Temple and Schur bounds for Ni₄ as a triangle with a dangling site

All 4 sites are Ni²⁺ (s = 1). H = Σ J Sᵢ·Sⱼ over 4 bonds (model values, cm⁻¹):
J = 10 on 1–2, 2–3
J = 8 on 1–3
J = −5 on 3–4
Bound E(S), the lowest energy of total spin S, and find the ground state's spin.

Bounds are rounded outwards (lower ones down, upper ones up), and the squared elements w and the terms of Schur's sum are rounded up. Errors and differences come from the printed numbers.

With S(…) summing spins, H is H₀ = 8 S₁·S₃ + 10 S(1,3)·S₂ plus V = −5 S₃·S₄. If S(1,3) and S(1,2,3) have spins a and b, H₀ has Kambe's levels ε = −a(a+1) + 5 b(b+1) − 26. Also −5 S₃·S₄ ≥ −5×1×1 = −5.

By Weyl, a sector's nth level is at least its nth ε − 5; ρ is this bound for n = 2. Its first Kambe state has ⟨H⟩ = η ≥ E, where each bond of V adds J × projection factors × the dot product of the groups it joins. V's squared elements w to other states follow from 6j symbols, and only nonzero ones are listed. Temple gives E ≥ η − Σw/(ρ − η) if η < ρ. The Schur complement gives E ≥ L if L < ρ and Σ w/(ε − 5 − L) ≤ η − L.

S = 1, 6 multiplets: (a, b) = (1, 0) at ε = −28, (2, 1) at −22, (1, 1) at −18, (0, 1) at −16, …
  η = −28 + 0 = −28, and ρ = −27.
  To (2, 1) at −22: w = 5²×5/9 < 13.89
  To (1, 1) at −18: w = 5²×1/3 < 8.334
  To (0, 1) at −16: w = 5²×4/9 < 11.12
  Temple: E ≥ −28 − 33.344/1 ≥ −61.35, worse than Weyl's −33.
  Schur: L = −32.43 works, as 13.89/5.43 + 8.334/9.43 + 11.12/11.43 ≤ 2.559 + 0.884 + 0.973 = 4.416 ≤ 4.43.

S = 2, 6 multiplets: (a, b) = (2, 1) at ε = −22, (1, 1) at −18, (0, 1) at −16, (2, 2) at −2, …
  η = −22 − 5×(3/4) = −25.75, and ρ = −23.
  To (1, 1) at −18: w = 5²×5/48 < 2.605
  To (2, 2) at −2: w = 5²×27/80 = 8.4375
  To (1, 2) at 2: w = 5²×1/80 = 0.3125
  Temple: E ≥ −25.75 − 11.355/2.75 ≥ −29.88, worse than Weyl's −27.
  Schur: L = −26.87 works, as 2.605/3.87 + 8.4375/19.87 + 0.3125/23.87 ≤ 0.674 + 0.425 + 0.014 = 1.113 ≤ 1.12.

S = 0, 3 multiplets: (a, b) = (2, 1) at ε = −22, (1, 1) at −18, (0, 1) at −16.
  η = −22 − 5×(3/4)×(−2) = −14.5, and ρ = −23.
  To (1, 1) at −18: w = 5²×5/12 < 10.42
  Temple fails, as η ≥ ρ.
  Schur: L = −24.09 works, as 10.42/1.09 ≤ 9.56 ≤ 9.59.

Diagonalization certifies −30.5196 ≤ E(1) ≤ −30.5195. Errors from that upper end, relative to η − E ≈ −28 + 30.5195 = 2.5195, with Schur and Ritz keeping the lowest Kambe states exactly:
  Weyl: ≥ −33 (98.5%)
  Temple: ≥ −61.35 (1224%)
  1 state: ≥ −32.43 (76%), ≤ −28 (100%)
  2 states: ≥ −31.48 (38%), ≤ −29.26 (50%)
  3 states: ≥ −30.76 (9.5%), ≤ −30.05 (19%)
  5 states: ≥ −30.5209 (0.056%), ≤ −30.5157 (0.15%)
Second-order perturbation theory, −28 − 13.89/6 − 8.334/10 − 11.12/12 ≈ −32.08, is too low by 62% of η − E.

For other spins Weyl gives E(3) ≥ −7 from (2, 2), E(4) ≥ 23 from (2, 3). So S = 1 is lowest, by between −26.87 + 30.5195 = 3.6495 and −25.75 + 30.5196 = 4.7696 cm⁻¹.